Anticommutation bounds for Ising bonds with mixed axes in a field on a 13-site fragment of the kagome lattice

With Pauli matrices X, Y, Z on 13 sites, H is the sum of
XᵢXⱼ on i–j = 1–3, 2–4, 5–7, 6–7, 7–8, 7–9, 10–12, 11–13
ZᵢZⱼ on i–j = 3–5, 4–6, 8–10, 9–11
YᵢYⱼ on i–j = 1–2, 5–6, 8–9, 12–13
−2Zᵢ on every site
Bound its lowest eigenvalue E₀.

Bounds, including those on the stars' eigenvalues, are rounded outwards (lower ones down, upper ones up). Percentages come from the printed bounds.

The 29 terms alone give E₀ ≥ −16×1 − 13×2 = −42. If strings P anticommute in pairs, (Σ cP)² = Σ c². Split H into such groups, and add up their minima:
  X₁X₃ + Y₁Y₂ − 2Z₁ ≥ −√6
  X₂X₄ − 2Z₄ ≥ −√5
  X₅X₇ + Y₅Y₆ − 2Z₅ ≥ −√6
  X₆X₇ − 2Z₆ ≥ −√5
  X₇X₈ − 2Z₇ ≥ −√5
  X₇X₉ + Y₈Y₉ − 2Z₉ ≥ −√6
  X₁₀X₁₂ − 2Z₁₀ ≥ −√5
  X₁₁X₁₃ + Y₁₂Y₁₃ − 2Z₁₃ ≥ −√6
  the 9 terms left, one by one, ≥ −14
So E₀ ≥ −4×√6 − 4×√5 − 4×1 − 5×2 ≥ −32.743.

Halving some terms between two groups does better:
  0.5X₁X₃ + 0.5Y₁Y₂ − 2Z₁ ≥ −√4.5
  0.5X₁X₃ − 2Z₃ ≥ −√4.25
  0.5X₂X₄ + 0.5Y₁Y₂ − 2Z₂ ≥ −√4.5
  0.5X₂X₄ − 2Z₄ ≥ −√4.25
  0.5X₅X₇ + Z₃Z₅ ≥ −√1.25
  0.5X₅X₇ + 0.5Y₅Y₆ − 2Z₅ ≥ −√4.5
  0.5X₆X₇ + Z₄Z₆ ≥ −√1.25
  0.5X₆X₇ + 0.5Y₅Y₆ − 2Z₆ ≥ −√4.5
  0.5X₇X₈ + Z₈Z₁₀ ≥ −√1.25
  0.5X₇X₈ + 0.5Y₈Y₉ − 2Z₈ ≥ −√4.5
  0.5X₇X₉ + 0.5Y₈Y₉ − 2Z₉ ≥ −√4.5
  0.5X₇X₉ − 2Z₇ ≥ −√4.25
  0.5X₁₀X₁₂ + 0.5Y₁₂Y₁₃ − 2Z₁₂ ≥ −√4.5
  0.5X₁₀X₁₂ − 2Z₁₀ ≥ −√4.25
  0.5X₁₁X₁₃ + 0.5Y₁₂Y₁₃ − 2Z₁₃ ≥ −√4.5
  0.5X₁₁X₁₃ − 2Z₁₁ ≥ −√4.25
  Z₉Z₁₁ ≥ −1
So E₀ ≥ −8×√4.5 − 5×√4.25 − 3×√1.25 − 1 ≥ −31.633.

Or split H into stars, each with the field on a site and half of each of its bonds. Their lowest eigenvalues are at least −2.122 for {1,2,12,13}, −2.55 for {3,4,10,11}, −2.599 for {5,6,8,9} and −2.829 for {7}, so E₀ ≥ −31.913.

From above, take a stabilizer state with Z₁ = Z₂ = Z₃ = Z₄ = Z₅ = Z₆ = Z₇ = Z₈ = Z₉ = Z₁₀ = Z₁₁ = Z₁₂ = Z₁₃ = +1. Then Z₃Z₅ = Z₃·Z₅ = +1 (frustrated), Z₄Z₆ = Z₄·Z₆ = +1 (frustrated), Z₈Z₁₀ = Z₈·Z₁₀ = +1 (frustrated) and Z₉Z₁₁ = Z₉·Z₁₁ = +1 (frustrated). The other 12 terms average 0, as each anticommutes with one of these (X₁X₃ with Z₁, X₂X₄ with Z₂, X₅X₇ with Z₅, X₆X₇ with Z₆, X₇X₈ with Z₇, X₇X₉ with Z₇, X₁₀X₁₂ with Z₁₀, X₁₁X₁₃ with Z₁₁, …). So E₀ ≤ −13×2 + 4×1 = −22.

A Lanczos vector on 8192 states certifies E₀ ≤ −24.14457. Relative to that upper bound, the groups are 31% off, the stars 32% and the stabilizer state 8.9%. A moment bound minimizes ⟨H⟩ requiring only ⟨O†O⟩ ≥ 0, for O in the span of 1 and:
  the 39 single Paulis (36 moments after symmetry): E₀ ≥ −25.546, 5.8% off
  the 29 terms, knowing only which anticommute (Lovász): E₀ ≥ −31.451, 30% off
  the terms, with their true products (88 moments): E₀ ≥ −24.487, 1.4% off
  + all strings on a site or bond (366 moments, 0.2 s): E₀ ≥ −24.14540, 0.0034% off
  + products of touching terms (449 moments, 0.5 s): E₀ ≥ −24.14476, <0.001% off
  + products of any two terms (2614 moments, 39 s): E₀ ≥ −24.14458, <0.001% off

Uncertified means of each type of term:
term | Lovász | last relaxation | a ground state
XX | −0.256 | −0.354 | −0.354
ZZ | −0.949 | 0.755 | 0.755
YY | −0.197 | −0.329 | −0.329
Z | 0.955 | 0.886 | 0.886